Anticommutation bounds for the Kitaev–Γ model on a 7-site fragment of the triangular lattice

With Pauli matrices X, Y, Z on 7 sites, H is the sum of
4XᵢXⱼ + YᵢZⱼ + ZᵢYⱼ on i–j = 1–3, 6–7
4YᵢYⱼ + XᵢZⱼ + ZᵢXⱼ on i–j = 1–2, 3–4, 5–6
4ZᵢZⱼ + XᵢYⱼ + YᵢXⱼ on i–j = 2–3, 4–6, 5–7
Bound its lowest eigenvalue E₀.

Bounds, including those on the stars' eigenvalues, are rounded outwards (lower ones down, upper ones up). Percentages come from the printed bounds.

The 24 terms alone give E₀ ≥ −8×4 − 16×1 = −48. If strings P anticommute in pairs, (Σ cP)² = Σ c². Split H into such groups, and add up their minima:
  4X₁X₃ + 4Y₁Y₂ + 4Z₂Z₃ ≥ −√48
  Y₁Z₃ + X₃Z₄ + X₂Y₃ ≥ −√3
  Z₁Y₃ + X₁Z₂ + Y₂X₃ ≥ −√3
  4X₆X₇ + 4Y₅Y₆ + 4Z₅Z₇ ≥ −√48
  Y₆Z₇ + X₅Z₆ + Y₅X₇ ≥ −√3
  Z₆Y₇ + Z₅X₆ + X₄Y₆ ≥ −√3
  Z₁X₂ ≥ −1
  4Y₃Y₄ + 4Z₄Z₆ ≥ −√32
  Z₃X₄ + Y₄X₆ ≥ −√2
  X₅Y₇ ≥ −1
So E₀ ≥ −2×√48 − 4×√3 − 2×1 − √32 − √2 ≥ −29.856.

Halving some terms between two groups does better:
  4X₁X₃ + 4Y₁Y₂ + 4Z₂Z₃ ≥ −√48
  0.5Y₁Z₃ + X₁Z₂ + X₂Y₃ ≥ −1.5
  0.5Y₁Z₃ + Z₁X₂ + 0.5Y₂X₃ ≥ −√1.5
  Z₁Y₃ + Z₃X₄ + 0.5Y₂X₃ ≥ −1.5
  4X₆X₇ + 4Y₅Y₆ + 4Z₅Z₇ ≥ −√48
  0.5Y₆Z₇ + X₅Z₆ + Y₄X₆ ≥ −1.5
  0.5Y₆Z₇ + 0.5Z₅X₆ + X₅Y₇ ≥ −√1.5
  Z₆Y₇ + 0.5Z₅X₆ + Y₅X₇ ≥ −1.5
  4Y₃Y₄ + 4Z₄Z₆ ≥ −√32
  X₃Z₄ + X₄Y₆ ≥ −√2
So E₀ ≥ −2×√48 − 4×1.5 − 2×√1.5 − √32 − √2 ≥ −29.377.

Or split H into stars, each with half of each of one site's bonds. Their lowest eigenvalues are at least −3.071 for {1,2,4,5,7} and −3.916 for {3,6}, so E₀ ≥ −23.187.

From above, take a stabilizer state with X₆X₇ = Y₁Y₂ = X₁Z₂ = Y₃Y₄ = Y₄X₆ = Y₅X₇ = −1. Then Z₁X₂ = Y₁Y₂·X₁Z₂ = +1 (frustrated). The other 17 terms average 0, as each anticommutes with one of these (X₁X₃ with Y₁Y₂, Y₁Z₃ with X₁Z₂, Z₁Y₃ with Y₁Y₂, Y₆Z₇ with Y₄X₆, Z₆Y₇ with Y₄X₆, X₃Z₄ with Y₄X₆, Z₃X₄ with Y₄X₆, Y₅Y₆ with X₆X₇, …). So E₀ ≤ −3×4 − 3×1 + 1 = −14.

Diagonalization certifies −19.95195 ≤ E₀ ≤ −19.95194. Relative to that upper bound, the groups are 47% off, the stars 16% and the stabilizer state 30%. A moment bound minimizes ⟨H⟩ requiring only ⟨O†O⟩ ≥ 0, for O in the span of 1 and:
  the 21 single Paulis (189 moments after symmetry): E₀ ≥ −40.201, 101% off
  the 24 terms, knowing only which anticommute (Lovász): E₀ ≥ −28.971, 45% off
  the terms, with their true products (204 moments): E₀ ≥ −21.331, 6.9% off
  + all strings on a site or bond (1566 moments, 1 s): E₀ ≥ −20.580, 3.1% off
  + products of touching terms (2792 moments, 7 s): E₀ ≥ −20.058, 0.53% off
  + products of any two terms (4705 moments, 35 s): E₀ ≥ −19.9532, 0.0063% off

Uncertified means of each type of term:
term | Lovász | last relaxation | a ground state
XX | −0.500 | −0.499 | −0.499
YZ | −0.500 | −0.262 | −0.262
ZY | −0.500 | −0.007 | −0.007
YY | −0.638 | −0.567 | −0.567
XZ | −0.638 | −0.394 | −0.397
ZX | −0.638 | 0.092 | 0.094
ZZ | −0.638 | −0.567 | −0.567
XY | −0.638 | 0.217 | 0.219
YX | −0.638 | −0.520 | −0.521